Handy–Bessis bounds for a superconducting island with Josephson energy 25 cos φ − 4 sin 3φ

A superconducting island has H = 4n² + V in units of its charging energy e²/2C, with V = 25 cos φ − 4 sin 3φ. The phase φ has period 2π, and n = −i d/dφ counts Cooper pairs, with no cut-off. V has a local minimum of −27.0 at φ ≈ 2.84; a local maximum of 27.0 at φ ≈ −0.301. Bound the lowest level, E₀.

Bounds, including derived ones, are rounded outwards (lower ones down, upper ones up). Widths come from the printed numbers.

The lowest state has no node, so cₜ = ∫ψ cos tφ dφ and sₜ = ∫ψ sin tφ dφ are the moments of a positive measure. For a test function h, (H − E)h = R with
  R = −4h″ + (25 cos φ − 4 sin 3φ − E)h.
At E = E₀, ∫Rψ dφ = 0. Taking h = cos tφ and sin tφ gives
  12.5cₜ₊₁ + [4t² − E]cₜ + 12.5cₜ₋₁ − 2sₜ₊₃ + 2sₜ₋₃ = 0
  2cₜ₊₃ − 2cₜ₋₃ + 12.5sₜ₊₁ + [4t² − E]sₜ + 12.5sₜ₋₁ = 0
With c₀ = 1, in terms of E, c₁, s₁, c₂, s₂ and c₃,
  s₃ = −0.25E + 6.25c₁
  c₄ = −2s₁ + 0.5Es₁ + c₂ − 6.25s₂
  s₄ = 6.25 + 2c₁ − 0.5Ec₁ + 6.25c₂ − s₂
  c₅ = (25E − 609c₁ − 100s₁ − 128s₂ + 8Es₂)/16
  s₅ = 6.25c₁ − s₁ + 8c₂ − 0.5Ec₂ + 6.25c₃

Their Toeplitz matrix must be positive. Where that fails, some h has R > 0, which the integral above forbids at E₀. At E = −20.5,
  h = 47 − 30 cos φ + 10 sin φ + 20 cos 2φ − cos 3φ + 10 sin 3φ
  h″ = 30 cos φ − 10 sin φ − 80 cos 2φ + 9 cos 3φ − 90 sin 3φ
  R = 568.5 + 690 cos φ + 205 sin φ + 322.5 cos 2φ + 310 sin 2φ + 193.5 cos 3φ + 377 sin 3φ + 7.5 cos 4φ + 185 sin 4φ − 40 sin 5φ + 20 cos 6φ + 2 sin 6φ
R is positive, with minimum 6.7 at φ ≈ 2.95. As h > 0 too, the local energy E + R/h exceeds E, and E₀ > −20.5 (Barta).
At E = −16,
  h = −4 + 14 cos φ − sin φ − 5 cos 2φ − 0.5 sin 2φ + cos 3φ − 2 sin 3φ
  h″ = −14 cos φ + sin φ + 20 cos 2φ + 2 sin 2φ − 9 cos 3φ + 18 sin 3φ
  R = 115 + 118.5 cos φ − 16.25 sin φ + 29.5 cos 2φ − 81.5 sin 2φ − 10.5 cos 3φ − 94.25 sin 3φ + 10.5 cos 4φ − 53 sin 4φ − cos 5φ + 10 sin 5φ − 4 cos 6φ − 2 sin 6φ
R is positive, with minimum 3.8 at φ ≈ 2.28. Here h changes sign at φ ≈ −1.57 and 1.73. Kept only where h < 0, so that hR < 0, the test function is a trial state of energy below E, so E₀ < −16.
The table has the best bounds found as more moments are used, each with an exactly checked h. Diagonalization guides the search for E. The interval's width is relative to the first excitation energy, E₁ − E₀ ≈ 13.4.

moments up to | matrix size | E₀ | width | seconds
harmonic 4 | 5 | [−25.2, 0.2] | 1.9 | 0.04
harmonic 6 | 7 | [−19.9, −16.6] | 0.25 | 0.03
harmonic 8 | 9 | [−18.64, −18.36] | 0.021 | 0.05
harmonic 10 | 11 | [−18.516, −18.498] | 0.0013 | 0.07
harmonic 12 | 13 | [−18.50719, −18.50649] | 5.2×10⁻⁵ | 0.1
harmonic 14 | 15 | [−18.506855, −18.506833] | 1.6×10⁻⁶ | 0.1
harmonic 16 | 17 | [−18.5068447, −18.5068440] | 5.2×10⁻⁸ | 0.2

E₀ is concave in the coefficient of sin 3φ in V, with slope ⟨sin 3φ⟩. The same method gives E₀ ≥ −18.589768 at −4.5 and E₀ ≥ −18.433162 at −3.5. The chords to E₀ ≤ −18.5068440 at −4 put ⟨sin 3φ⟩ in [0.147, 0.166], and diagonalization gives 0.157.

Let E* be the lowest level for V = 25 cos φ − 2 sin 3φ. With test functions h,
  R = −4h″ + (25 cos φ − 2 sin 3φ − E)h
  12.5cₜ₊₁ + [4t² − E]cₜ + 12.5cₜ₋₁ − sₜ₊₃ + sₜ₋₃ = 0
  cₜ₊₃ − cₜ₋₃ + 12.5sₜ₊₁ + [4t² − E]sₜ + 12.5sₜ₋₁ = 0
  s₃ = −0.5E + 12.5c₁
  c₄ = −4s₁ + Es₁ + c₂ − 12.5s₂
  s₄ = 12.5 + 4c₁ − Ec₁ + 12.5c₂ − s₂
At E = −19.4,
  h = 19.9 − 10 cos φ + 3 sin φ + 10 cos 2φ − cos 3φ + 2 sin 3φ
  h″ = 10 cos φ − 3 sin φ − 40 cos 2φ + 9 cos 3φ − 18 sin 3φ
  R = 259.06 + 388.5 cos φ + 60.2 sin φ + 213.5 cos 2φ + 72.5 sin 2φ + 69.6 cos 3φ + 71 sin 3φ − 9.5 cos 4φ + 35 sin 4φ − 10 sin 5φ + 2 cos 6φ + sin 6φ
R is positive, with minimum 0.64 at φ ≈ 2.98. Also h > 0, so E* > −19.4.
At E = −17,
  h = −3 + 10 cos φ − sin φ − 3 cos 2φ − 0.7 sin 2φ + cos 3φ − sin 3φ
  h″ = −10 cos φ + sin φ + 12 cos 2φ + 2.8 sin 2φ − 9 cos 3φ + 9 sin 3φ
  R = 75 + 98.2 cos φ − 26.75 sin φ + 39.5 cos 2φ − 58.1 sin 2φ + 15.5 cos 3φ − 55.75 sin 3φ + 11.5 cos 4φ − 22.5 sin 4φ − 0.7 cos 5φ + 3 sin 5φ − cos 6φ − sin 6φ
R is positive, with minimum 0.72 at φ ≈ 2.41. Here h changes sign at φ ≈ ±1.57, so E* < −17.
Moments up to harmonic 16 put E* in [−18.2692990, −18.2692988], and E* − E₀ in [0.2375450, 0.2375459].